Density-matrix bounds for pentazole (N₅H) as the N1–H bond stretches, (10e, 10o)

The model geometry is planar C2v, with these bond lengths in Å: N1–N2, N1–N5 1.32; N2–N3, N4–N5 1.27; N3–N4 1.32; N1–H 1.01. Angle: N5–N1–N2 110°. From there N1–H is set to r = 0.9, 1.01, 1.2, 1.5, 1.7, 2 and 2.5 Å, the pieces moving rigidly. At each point H is the Coulomb Hamiltonian of 10 electrons in the 10 natural orbitals of a ¹A₁ CASSCF/6-31G solution, with 13 inner orbitals (7 a₁, 1 b₁, 5 b₂) kept full. This finite model is defined by its integrals in double precision, and its lower bounds say nothing about the continuum.

Orbitals at 1.01 Å (C2v labels; main atomic weights):
1 (a₁): σ(N–N, N–H); N1 2s 57%, N2/N5 2p 29%
2 (a₁): σ(N1–H); N1 2p 60%, H 1s 22%
3 (b₂): σ(N1–N2, N1–N5); N2/N5 2p 53%, N1 2p 44%
4 (b₁): π(N3–N4); N3/N4 2p 83%, N2/N5 2p 10%
5 (a₂): π(N2–N3, N4–N5); N2/N5 2p 73%, N3/N4 2p 27%
6 (b₁): π*(N–N); N2/N5 2p 62%, N1 2p 20%
7 (a₂): π*(N–N); N3/N4 2p 73%, N2/N5 2p 27%
8 (a₁): σ*(N1–N2, N1–N5); N2/N5 2p 46%, N1 2s 26%
9 (b₂): σ*(N1–N2, N1–N5); N1 2p 45%, N2/N5 2p 36%
10 (a₁): σ*(N1–H); H 1s 61%, N1 2p 21%

E(r) is H's lowest singlet eigenvalue, in millihartree (mEh) from −272.509 hartree. The correlation energy will mean its depth below the restricted Hartree–Fock solution of H that is reached from Φ, the closed-shell determinant of these orbitals with most weight in that state. How do the lower bounds hold up along this path, and do MP2 or coupled cluster fall below them?

Energy bounds are rounded outwards (lower ones down, upper ones up), and MP2, CCSD and CCSD(T) energies towards E. The bounds' gaps, and the percentages that follow, come from the printed numbers.

⟨H⟩ is linear in the one- and two-electron density matrices (the moments), so its minimum under conditions that every state obeys is a lower bound, here certified in interval arithmetic. The minimizing moments are called the optimum. With annihilators a, occupations n = a†a and their total N, ⟨B†B⟩ ≥ 0 for any linear combination B of monomials aa (D), a†a† (Q) or a†a (G). For aaa (T1) or a†aa (T2), the three-electron terms cancel in ⟨B†B + BB†⟩ ≥ 0. The moments are spin-invariant, and obey the sum rules ⟨X(N − 10)⟩ = ⟨XS_z⟩ = 0 for X = 1 or a†a.

Full CI gives the trial state Ψ (¹A₁), which is numerically exact, so the gaps below are the lower bounds' own slack.
r | natural occupations | weight of Φ | correlation energy | E ≤
0.9 Å | 1.99 1.98 1.97 1.93 1.90 0.09 0.08 0.02 0.02 0.01 | 0.89 | 147 | −137.516
1.01 Å | 1.99 1.98 1.97 1.93 1.90 0.09 0.08 0.02 0.02 0.02 | 0.89 | 150 | −149.831
1.2 Å | 1.98 1.97 1.97 1.93 1.91 0.09 0.08 0.03 0.02 0.02 | 0.88 | 156 | −126.658
1.5 Å | 1.98 1.97 1.94 1.93 1.91 0.08 0.08 0.06 0.03 0.02 | 0.87 | 166 | −60.841
1.7 Å | 1.98 1.97 1.93 1.91 1.90 0.10 0.08 0.08 0.03 0.02 | 0.85 | 175 | −19.629
2 Å | 1.98 1.97 1.93 1.91 1.80 0.20 0.08 0.08 0.03 0.02 | 0.81 | 193 | 28.624
2.5 Å | 1.99 1.97 1.93 1.91 1.49 0.51 0.09 0.08 0.02 0.02 | 0.67 | 237 | 70.058

Lower bounds, with each gap as a share of the correlation energy:
r | DQ | DQG | DQG+T1 | DQG+T1+T2
0.9 Å | −1561 (968%) | −162.5 (17%) | −145.07 (5.1%) | −138.273 (0.51%)
1.01 Å | −1709 (1039%) | −176.3 (18%) | −157.87 (5.4%) | −150.640 (0.54%)
1.2 Å | −1950 (1169%) | −155.6 (19%) | −135.68 (5.8%) | −127.570 (0.58%)
1.5 Å | −2152 (1260%) | −93.2 (19%) | −71.77 (6.6%) | −61.940 (0.66%)
1.7 Å | −2223 (1259%) | −54.1 (20%) | −31.87 (7.0%) | −20.857 (0.70%)
2 Å | −2282 (1197%) | −8.1 (19%) | 14.92 (7.1%) | 27.226 (0.72%)
2.5 Å | −2336 (1015%) | 32.7 (16%) | 55.78 (6.0%) | 68.547 (0.64%)
mean seconds | 0.3 | 0.5 | 1.3 | 10

Next is the DQG optimum, uncertified. An eigenvalue is the least value of a condition's mean square over B with coefficients of norm 1 (– if above −10⁻⁵).
r | DQG gap | largest difference from Ψ's occupations | T1 eigenvalue | T2 eigenvalue | gap closed by T1
0.9 Å | 24.984 | 0.012 | −0.012 | −0.022 | 70%
1.01 Å | 26.469 | 0.012 | −0.012 | −0.023 | 70%
1.2 Å | 28.942 | 0.012 | −0.013 | −0.027 | 69%
1.5 Å | 32.359 | 0.014 | −0.015 | −0.032 | 66%
1.7 Å | 34.471 | 0.016 | −0.017 | −0.034 | 64%
2 Å | 36.724 | 0.023 | −0.021 | −0.037 | 63%
2.5 Å | 37.358 | 0.034 | −0.025 | −0.041 | 62%

At 1.01 Å, Ψ has the leading weights |2222200000⟩ 0.887, |2221111000⟩ 0.029, |2222020000⟩ 0.022 (digits are occupations of that point's natural orbitals, in order). The DQG optimum violates T2, for example on orbitals 4 [π(N3–N4)], 5 [π(N2–N3, N4–N5)] and 6, 7 [π*(N–N)]. Take B₁ = a†₆↓a₇↑a₄↑ and B₂ = a†₇↓a₇↑a₅↑ (braces are anticommutators).
rounded mean of | Ψ | DQG
{B₁†, B₁} = n₄↑(1−n₆↓)n₇↑ + (1−n₄↑)n₆↓(1−n₇↑) = n₆↓ − n₄↑n₆↓ + n₄↑n₇↑ − n₆↓n₇↑ | 0.007 | 0.002
{B₂†, B₂} = n₅↑n₇↑(1−n₇↓) + (1−n₅↑)(1−n₇↑)n₇↓ | 0.006 | −0.002
{B₁†, B₂} = −[n₇↑ + (1−n₇↑)]a†₄↑a†₇↓a₆↓a₅↑ = −a†₄↑a†₇↓a₆↓a₅↑ | 0.006 | 0.007
The last column's −0.002 for B₂ is already impossible, and the cross term makes it worse. For B = B₁ − B₂, ⟨B†B + BB†⟩ = 0.002 − 0.002 − 2×0.007 = −0.014, against 0.001 in Ψ. Alone, this 2×2 block gives E ≥ −175.3, closing 3.8% of the gap.

That optimum also violates T1, for example on orbitals 4 [π(N3–N4)], 5 [π(N2–N3, N4–N5)] and 7 [π*(N–N)]. Take B₁ = a₇↑a₅↓a₅↑ and B₂ = a₇↑a₄↓a₄↑.
rounded mean of | Ψ | DQG
{B₁†, B₁} = n₅↑n₅↓n₇↑ + (1−n₅↑)(1−n₅↓)(1−n₇↑) = 1 − n₅↑ − n₅↓ − n₇↑ + n₅↑n₅↓ + n₅↑n₇↑ + n₅↓n₇↑ | 0.041 | 0.029
{B₂†, B₂} = n₄↑n₄↓n₇↑ + (1−n₄↑)(1−n₄↓)(1−n₇↑) | 0.007 | 0.006
{B₁†, B₂} = [n₇↑ + (1−n₇↑)]a†₅↑a†₅↓a₄↓a₄↑ = a†₅↑a†₅↓a₄↓a₄↑ | 0.015 | 0.021
In the last column the cross term's size exceeds the Cauchy–Schwarz limit √(0.029×0.006) = 0.013. For B = B₁ − 2B₂, ⟨B†B + BB†⟩ = 0.029 + 4×0.006 − 4×0.021 = −0.031, against 0.009 in Ψ. Alone, this 2×2 block gives E ≥ −175.7, closing 2.3% of the gap.

At 2.5 Å, where the DQG gap is largest in mEh, Ψ has the leading weights |2222200000⟩ 0.670, |2222020000⟩ 0.224, |2211201100⟩ 0.020. The DQG optimum violates T2, for example on orbitals 3 [π(N3–N4)] and 7, 8 [π*(N–N)]. Take B₁ = a†₈↑a₇↑a₃↑ and B₂ = a†₇↓a₈↓a₃↑.
rounded mean of | Ψ | DQG
{B₁†, B₁} = n₃↑n₇↑(1−n₈↑) + (1−n₃↑)(1−n₇↑)n₈↑ = n₈↑ + n₃↑n₇↑ − n₃↑n₈↑ − n₇↑n₈↑ | 0.050 | 0.032
{B₂†, B₂} = n₃↑(1−n₇↓)n₈↓ + (1−n₃↑)n₇↓(1−n₈↓) | 0.012 | −0.001
{B₁†, B₂} = [n₃↑ + (1−n₃↑)]a†₇↑a†₇↓a₈↓a₈↑ = a†₇↑a†₇↓a₈↓a₈↑ | 0.015 | 0.017
The last column's −0.001 for B₂ is already impossible, and the cross term makes it worse. For B = B₁ − 2B₂, ⟨B†B + BB†⟩ = 0.032 − 4×0.001 − 4×0.017 = −0.040, against 0.038 in Ψ. Alone, this 2×2 block gives E ≥ 33.4, closing 1.9% of the gap.

That optimum also violates T1, for example on orbitals 3 [π(N3–N4)], 4 [π(N2–N3, N4–N5)] and 8 [π*(N–N)]. For B = a₈↑a₄↑a₃↑, {B†, B} = n₃↑n₄↑n₈↑ + (1−n₃↑)(1−n₄↑)(1−n₈↑) = 1 − n₃↑ − n₄↑ − n₈↑ + n₃↑n₄↑ + n₃↑n₈↑ + n₄↑n₈↑ has the rounded mean 0.000 in Ψ, but −0.007 in that optimum. Alone, this inequality gives E ≥ 33.3, closing 1.6% of the gap.

MP2, CCSD (iterated from the CISD amplitudes) and CCSD(T) are floating-point values for the same H, on the restricted Hartree–Fock solution that Φ relaxes to. A value below a lower bound is marked with the first rung that shows it. Unmarked values lie above E.
r | HOMO–LUMO gap (hartree) | MP2 | CCSD | CCSD(T)
0.9 Å | 0.62 | −95.6 | −136.47 | −137.351
1.01 Å | 0.62 | −107.5 | −148.69 | −149.634
1.2 Å | 0.63 | −83.2 | −125.30 | −126.39
1.5 Å | 0.63 | −14.6 | −58.96 | −60.39
1.7 Å | 0.53 | 29.9 | −17.3 | −19.02
2 Å | 0.41 | 87.0 | 32.1 | 29.31
2.5 Å | 0.29 | 154.0 | 75.7 | 67.7 < DQG+T1+T2
CCSD(T) is below this H's exact energy at 2.5 Å, by at least 68.547 − 67.7 = 0.847 mEh (0.36% of the correlation energy).

One point's lower bound and another's upper bound enclose E(2.5 Å) − E(1.01 Å), which the trial energies put at 219.889.
conditions | at least | at most | width over that
DQG | 32.7 − (−149.831) = 182.531 | 70.058 − (−176.3) = 246.358 | 29%
DQG+T1 | 55.78 − (−149.831) = 205.611 | 70.058 − (−157.87) = 227.928 | 10%
DQG+T1+T2 | 68.547 − (−149.831) = 218.378 | 70.058 − (−150.640) = 220.698 | 1.1%
DQG+T1 proves that 1.01 Å is the lowest of these points in this orbital space, whereas DQG cannot rule out 0.9 Å or 1.2 Å.